Ground-state positivity for a cluster–Ising model on an open chain of six sites

Each site has a spin ½ with Pauli matrices X, Y, Z, and a string is a product of these. Without a trial state, bound ⟨O⟩ from below in every ground state, for
  (a) H = −2X₁Z₂ − 2Z₁X₂Z₃ − Z₂X₃Z₄ − 2Z₃X₄Z₅ − Z₄X₅Z₆ − 4Z₅X₆ − 3Z₁Z₂ − 4Z₂Z₃ − 4Z₃Z₄ − 2Z₄Z₅ − 3Z₅Z₆
    O = Z₁X₂Z₃
  (b) H = −X₁Z₂ − Z₁X₂Z₃ − 2Z₂X₃Z₄ − 2Z₃X₄Z₅ − Z₄X₅Z₆ − Z₅X₆ − 4Z₁Z₂ − 4Z₂Z₃ − Z₃Z₄ − 4Z₄Z₅ − 4Z₅Z₆
    O = Z₅Z₆
  (c) H = −3X₁Z₂ − 3Z₁X₂Z₃ − 3Z₂X₃Z₄ − 3Z₃X₄Z₅ − 3Z₄X₅Z₆ − 3Z₅X₆ − 4Z₁Z₂ − 4Z₂Z₃ − 4Z₃Z₄ − 4Z₄Z₅ − 4Z₅Z₆
    O = Z₃X₄Z₅

Lower bounds are rounded down. Percentages come from the rounded numbers as printed.

(a) No operator A can lower a ground state's energy E₀, so ⟨A†[H, A]⟩ = ⟨A†(H − E₀)A⟩ ≥ 0. Write Re for the Hermitian part. Squares have nonnegative means in any state. Take
  A₁ = 4Z₂ − iZ₁Y₂Z₃
    [H, A₁] = 16iZ₁Y₂Z₃ − 4Z₂ + 6X₂Z₃ + 8Z₁X₂
    Re(A₁†[H, A₁]) = −32 + 68Z₁X₂Z₃ + 6Z₁Z₂ + 8Z₂Z₃
  A₂ = 3Y₁ − iX₁X₂Z₃ − iX₁Z₂ − 2Y₁Z₂Z₃
    A₂†A₂ = 15 − 6Z₁X₂Z₃ − 6Z₁Z₂ − 12Z₂Z₃ + 4Z₁Z₃
Let W = 3Re(A₁†[H, A₁]) + 2A₂†A₂, and compare it with O term by term:
operator | coefficient in W | in 192·O
Z₁X₂Z₃ | 3·68 + 2·(−6) = 192 | 192
Z₁Z₂ | 3·6 + 2·(−6) = 6 | 0
Z₂Z₃ | 3·8 + 2·(−12) = 0 | 0
Z₁Z₃ | 2·4 = 8 | 0
1 | 3·(−32) + 2·15 = −66 | 0
So 192·O = W + 66 − 6Z₁Z₂ − 8Z₁Z₃. As ⟨W⟩ ≥ 0 and no string's mean exceeds 1 in size, ⟨O⟩ ≥ (66 − 6 − 8)/192 = 13/48 ≥ 0.2708.

Numerically (uncertified) the mean is 0.347, of which the bound proves 78%.

(b) A commutator with H has mean 0 in any eigenstate. Take
  A₁ = 8Y₆ − 8iZ₅X₆ + iZ₄X₅X₆
    [H, A₁] = 16iZ₄X₅X₆ − 62Y₆ − 16iZ₅Z₆ + 2Z₄Y₅ + 8Y₅X₆ + 64iZ₅X₆
    Re(A₁†[H, A₁]) = −992 + 66Z₄X₅Z₆ + 130Z₅X₆ + 32Z₄Y₅Y₆ + 8Z₄Z₅ + 1008Z₅Z₆ + 16Z₄X₅X₆ + 64X₅
  i[H, Z₄Y₅]/2 = Z₅Z₆ − Z₄X₅X₆ − 4X₅ − 4Z₄X₅Z₆, whose mean is 0
  i[H, Y₆]/2 = −Z₄X₅X₆ + Z₅Z₆ − 4Z₅X₆, whose mean is 0
Let W = Re(A₁†[H, A₁]) + 16(i[H, Z₄Y₅]/2) + 32(i[H, Y₆]/2):
operator | in W | in 1056·O
Z₅Z₆ | 1008 + 16 + 32 = 1056 | 1056
Z₄X₅Z₆ | 66 + 16·(−4) = 2 | 0
Z₅X₆ | 130 + 32·(−4) = 2 | 0
Z₄Y₅Y₆ | 32 | 0
Z₄Z₅ | 8 | 0
Z₄X₅X₆ | 16 + 16·(−1) + 32·(−1) = −32 | 0
X₅ | 64 + 16·(−4) = 0 | 0
1 | −992 | 0
So 1056·O = W + 992 − 2Z₄X₅Z₆ − 2Z₅X₆ − 32Z₄Y₅Y₆ − 8Z₄Z₅ + 32Z₄X₅X₆. Thus ⟨O⟩ ≥ (992 − 2 − 2 − 32 − 8 − 32)/1056 = 229/264 ≥ 0.8674.

Numerically the mean is 0.954, of which the bound proves 91%.

(c) Take
  A₁ = 3Z₄ − iZ₃Y₄Z₅
    [H, A₁] = 18iZ₃Y₄Z₅ − 6Z₄ + 8X₄Z₅ + 8Z₃X₄
    Re(A₁†[H, A₁]) = −36 + 60Z₃X₄Z₅ + 8Z₃Z₄ + 8Z₄Z₅
  A₂ = 2X₃ + iY₃X₄Z₅ + iY₃Z₄ − X₃Z₄Z₅
    A₂†A₂ = 7 − 4Z₃X₄Z₅ − 4Z₃Z₄ − 4Z₄Z₅ + 2Z₃Z₅
Let W = 3Re(A₁†[H, A₁]) + 5A₂†A₂:
operator | in W | in 160·O
Z₃X₄Z₅ | 3·60 + 5·(−4) = 160 | 160
Z₃Z₄ | 3·8 + 5·(−4) = 4 | 0
Z₄Z₅ | 3·8 + 5·(−4) = 4 | 0
Z₃Z₅ | 5·2 = 10 | 0
1 | 3·(−36) + 5·7 = −73 | 0
So 160·O = W + 73 − 4Z₃Z₄ − 4Z₄Z₅ − 10Z₃Z₅. Thus ⟨O⟩ ≥ (73 − 4 − 4 − 10)/160 = 11/32 ≥ 0.3437.

Numerically the mean is 0.524, of which the bound proves 66%.